Cluster expansion of a lattice gas on the strained honeycomb lattice: how to share the energy among clusters

The infinite strained honeycomb lattice has sites (0,0), (0,2), repeated with periods (1,3) and (−1,3), with metric R² = 4x² + y². Each site has an occupation n = 0 or 1, and H = Σ V nᵢnⱼ + Σ W nᵢnⱼnₖ + Σ Y nᵢnⱼnₖnₗ − Σ μ nᵢ, counting each pair once, with couplings labelled by symmetry class. W acts on every image of the triangle (1,−1), (0,0), (0,2) (2 per site). Y acts on every image of the 4-site cluster (1,−1), (0,0), (0,2), (1,3) (1 per site).

class | R² | example | pairs per site
1 | 4 | (0,0) to (0,2) | 1/2
2 | 5 | (1,−1) to (0,0) | 1
3 | 13 | (0,0) to (1,3) | 2

Bound the ground-state energy per site, E₀, for (V₁, V₂, V₃, W, Y, μ) = (10, 1, 1, −1, 2, 14), (4, 3, 2, −1, −1, 7) and (5, 2, 1, 1, 1, 8).

With spatial averages θ = ⟨n⟩, P = ⟨nᵢnⱼ⟩, T = ⟨nᵢnⱼnₖ⟩ and U = ⟨nᵢnⱼnₖnₗ⟩, the energy per site is E = (1/2)V₁P₁ + V₂P₂ + 2V₃P₃ + 2WT + YU − μθ. If a cluster's energy ε averages to E over its symmetry images, then E₀ ≥ min ε. Equal shares divide each coefficient by the number of such terms in the cluster. Optimized shares, from a linear program, move weight between terms that are congruent under the lattice's symmetries. Consistent marginals also allow differences of congruent products that are not in H, which average to zero too. Every bound is checked exactly on all states. The clusters need not be nested, and a site's letter also stands for its value.

sites | cluster | terms in θ, P₁, P₂, P₃, T, U | states up to symmetry
4 | a (1,−1), b (0,0), c (0,2), d (1,3) | 4, 1, 2, 2, 2, 1 | 10
6 | a (1,−1), b (0,0), c (2,0), d (0,2), e (2,2), f (1,3) | 6, 2, 4, 4, 4, 2 | 24
8 | a (1,−3), b (1,−1), c (0,0), d (2,0), e (0,2), f (2,2), g (1,3), k (1,5) | 8, 4, 4, 8, 8, 2 | 88
10 | a (−1,−1), b (1,−1), c (−2,0), d (0,0), e (2,0), f (−2,2), g (0,2), k (2,2), l (−1,3), m (1,3) | 10, 3, 8, 8, 8, 4 | 288
12 | a (0,−4), b (−1,−3), c (1,−3), d (−1,−1), e (1,−1), f (0,0), g (0,2), k (−1,3), l (1,3), m (−1,5), o (1,5), p (0,6) | 12, 5, 8, 12, 12, 6 | 1120

The 4-site cluster can be checked by hand. The table below lists its states up to symmetry, with their sums of the terms in θ, P₁, P₂, P₃, T, U, and their energies.
For (10, 1, 1, −1, 2, 14), equal shares for (θ, P₁, P₂, P₃, T, U) are (−7/2, 5, 1/2, 1, −1, 2), which gives ε₁ ≥ −9. Adding 2(a + d) − 2(b + c), which averages to 0, gives ε₁′ ≥ −7.
For (4, 3, 2, −1, −1, 7), equal shares are (−7/4, 2, 3/2, 2, −1, −1), which gives ε₂ ≥ −7/2. Adding (1/2)(a + d) − (1/2)(b + c), which averages to 0, gives ε₂′ ≥ −5/2.
For (5, 2, 1, 1, 1, 8), equal shares are (−2, 5/2, 1, 1, 1, 1), which gives ε₃ ≥ −4. Adding (5/6)(a + d) − (5/6)(b + c), which averages to 0, gives ε₃′ ≥ −19/6.

abcd | sums of its terms | 2ε₁ | 2ε₁′ | 4ε₂ | 4ε₂′ | 2ε₃ | 6ε₃′
0000 | 0, 0, 0, 0, 0, 0 | 0 | 0 | 0 | 0 | 0 | 0
0001 | 1, 0, 0, 0, 0, 0 | −7 | −3 | −7 | −5 | −4 | −7
0010 | 1, 0, 0, 0, 0, 0 | −7 | −11 | −7 | −9 | −4 | −17
0011 | 2, 0, 1, 0, 0, 0 | −13 | −13 | −8 | −8 | −6 | −18
0101 | 2, 0, 0, 1, 0, 0 | −12 | −12 | −6 | −6 | −6 | −18
0110 | 2, 1, 0, 0, 0, 0 | −4 | −12 | −6 | −10 | −3 | −19
0111 | 3, 1, 1, 1, 1, 0 | −10 | −14 | −3 | −5 | −1 | −8
1001 | 2, 0, 0, 0, 0, 0 | −14 | −6 | −14 | −10 | −8 | −14
1011 | 3, 0, 1, 1, 0, 0 | −18 | −14 | −7 | −5 | −8 | −19
1111 | 4, 1, 2, 2, 2, 1 | −12 | −12 | −4 | −4 | 3 | 9

For (10, 1, 1, −1, 2, 14), take vacancies only where y ≡ 2 mod 6 (4-site cell). Its moments (θ, P₁, P₂, P₃, T, U) are (3/4, 1/2, 1/2, 1/2, 1/4, 0), so E₀ ≤ −7. The table gives a lowest state of each cluster under equal shares, and its lower bounds. Gaps, in brackets, are relative to the ordering energy (a uniformly random configuration’s energy minus this one’s), −41/8 + 7 = 15/8. Consistent marginals gain nothing over optimized shares on these clusters.

sites | lowest state | equal | optimized
4 | 1011 | −9 (107%) | −7
6 | 100111 | −47/6 (44%) | −7
8 | 10111111 | −15/2 (27%) | −7
10 | 1100011111 | −83/10 (69%) | −7
12 | 100111000111 | −22/3 (18%) | −7

So E₀ = −7. On 4 sites equal shares pick 1011, which, averaged over the cluster's symmetries, gives ⟨b⟩ = 1/2 but ⟨a⟩ = 1, although these are congruent.

For (4, 3, 2, −1, −1, 7), take particles only where x ≡ 0 mod 2 (4-site cell). Its moments are (1/2, 1/2, 0, 0, 0, 0), so E₀ ≤ −5/2. Gaps, in brackets, are relative to the ordering energy, −25/16 + 5/2 = 15/16. Consistent marginals gain nothing over optimized shares on these clusters.

sites | lowest state | equal | optimized
4 | 1001 | −7/2 (107%) | −5/2
6 | 011110 | −8/3 (18%) | −5/2
8 | 00110001 | −21/8 (13%) | −5/2
10 | 1100000011 | −14/5 (32%) | −5/2
12 | 011110011110 | −46/15 (60%) | −5/2

So E₀ = −5/2.

For (5, 2, 1, 1, 1, 8), take vacancies only where y ≡ 0, 5 mod 9 (6-site cell). Its moments are (2/3, 1/3, 1/3, 1/3, 0, 0), so E₀ ≤ −19/6. Gaps, in brackets, are relative to the ordering energy, −33/16 + 19/6 = 53/48. Consistent marginals gain nothing over optimized shares on these clusters.

sites | lowest state | equal | optimized
4 | 1001 | −4 (75%) | −19/6
6 | 100111 | −10/3 (15%) | −19/6
8 | 10111101 | −15/4 (53%) | −19/6
10 | 1100010111 | −19/5 (57%) | −19/6
12 | 011110011001 | −10/3 (15%) | −19/6

So E₀ = −19/6.

The linear programs for the two largest clusters took 0.1 s on 10 sites and 0.4 s on 12 sites.